Temple's bound with a proved gap for a C₈H₆ cation with two triangles in the Hubbard model

The neutral parent is C₈H₆, with the SMILES C=C1C(=C)C1=C1C=C1. Its eight carbons, numbered in that order, have one π orbital each, and the nine bonds are 1–2–3–4, 5–6–7–8, 2–5, 3–5 and 6–8. The Hamiltonian is H = −t Σ hᵢⱼ + U Σ nᵢ↑nᵢ↓, where hᵢⱼ = Σσ (c†ᵢσ cⱼσ + h.c.) hops along a bond. Here t = 1 and U = 1, so energies are in units of t.

With seven π electrons and total spin 3/2, this finite lattice model has 1,344 multiplets, with energies E₀ ≤ E₁ ≤ …. We bound E₀ from both sides, using only products of the Hamiltonian with vectors.

Bounds are rounded outwards: lower ones (including Temple's ρ) down, and upper ones (the mean energies) up. Differences and percentages come from the printed numbers.

Temple's inequality says that a state with mean energy m and variance σ² gives E₀ ≥ m − σ²/(ρ − m), provided that m < ρ ≤ E₁. It follows from ⟨(H − E₀)(H − ρ)⟩ ≥ 0. A Ritz value for E₁ is an upper bound, so it can't serve as ρ. But the repulsion is positive, so no level Eⱼ falls as U grows, and at U = 0 all are known. The Hückel levels are −2.5426, −1.9064, −0.6180, −0.1449, 0.7892, 1, 1.6180 and 1.8047. Listing their occupations from the lowest up, the free quartets begin:

level | occupations | energy
E₀ | 22111 | −8.8717
E₁ | 221101 | −8.6609
E₂ | 2211001 | −8.0429
E₃ | 22110001 | −7.8562
E₄ | 221011 | −7.7268
E₅ | 21211 | −7.5833

The free E₁ gives ρ = −8.661, but at U = 1 the best trial state has m = −7.8153429, which is above it. So start from E₅ ≥ −7.584 and raise U in steps, with the start and the steps planned from the numerical low spectrum up to the final U. Eⱼ ≥ x means that at most j levels lie below x, so finding i of them in a window under x leaves at most j − i below the window, there and at all larger U. Residuals verify each value to 10⁻⁴ (0.03 s in all, without the planning).

U | known | eigenvalues found below that | conclusion
0.1 | E₅ ≥ −7.584 | −7.6001 | E₄ ≥ −7.601
0.2 | E₄ ≥ −7.601 | −7.6188 | E₃ ≥ −7.619
0.35 | E₃ ≥ −7.619 | −7.6526 | E₂ ≥ −7.653
0.85 | E₂ ≥ −7.653 | −7.7030 | E₁ ≥ −7.704

So ρ = −7.704 is valid at U = 1, whereas such a chain from E₃ or E₄ is estimated to end near −7.92 or −7.81. The trial states are Lanczos vectors grown from the free ground quartet, which has Σ⟨nᵢ↑nᵢ↓⟩ = 2×0.053 + 2×0.176 + 0.166 + 0.242 + 2×0.141 = 1.148, and so m ≈ −8.8717 + 1×1.148. The tridiagonal matrix begins with −7.72, −2.06, −1.83, 0.97, 1.55 on its diagonal and 0.67, 2.06, 2.88, 4.09 beside it. Lehmann's bound is Temple's for the vector of the same Krylov space that makes it highest. Widths are shares of the 0.0917 that m gains in all.

Lanczos steps | m ≥ E₀ | σ² | ρ − m | Temple | width | Lehmann | width
0 | −7.72369 | 0.445 | 0.01969 | −30.4 | 24729% | −30.4 | 24729%
1 | −7.801 | 0.0563 | 0.097 | −8.39 | 642% | −8.33 | 577%
2 | −7.8118 | 0.0167 | 0.1078 | −7.97 | 173% | −7.93 | 129%
3 | −7.814 | 0.00536 | 0.110 | −7.863 | 53% | −7.849 | 38%
4 | −7.8149 | 0.00138 | 0.1109 | −7.828 | 14% | −7.8240 | 9.9%
6 | −7.81527 | 0.000221 | 0.11127 | −7.8173 | 2.2% | −7.8166 | 1.5%
8 | −7.81533 | 0.000048 | 0.11133 | −7.81577 | 0.48% | −7.81558 | 0.27%
10 | −7.8153429 | 0.0000047 | 0.1113429 | −7.815386 | 0.047% | −7.815372 | 0.032%

Taking E₀ ≈ −7.8153429, after two steps the upper bound is off by 0.0035 and Temple's by 0.15. The inequality allows the admixed states to sit at ρ, 0.111 above E₀, while their typical excitation energy σ²/(m − E₀) is 0.0167/0.0035 ≈ 4.8. The numerical E₁ ≈ −7.550 in place of ρ would narrow Temple's last bracket by a factor of 2.38. Temple's last bound is −7.815386, and Lehmann's best gives −7.815372 ≤ E₀ ≤ −7.8153429. This quartet is nondegenerate, with the next at least 0.1113429 higher.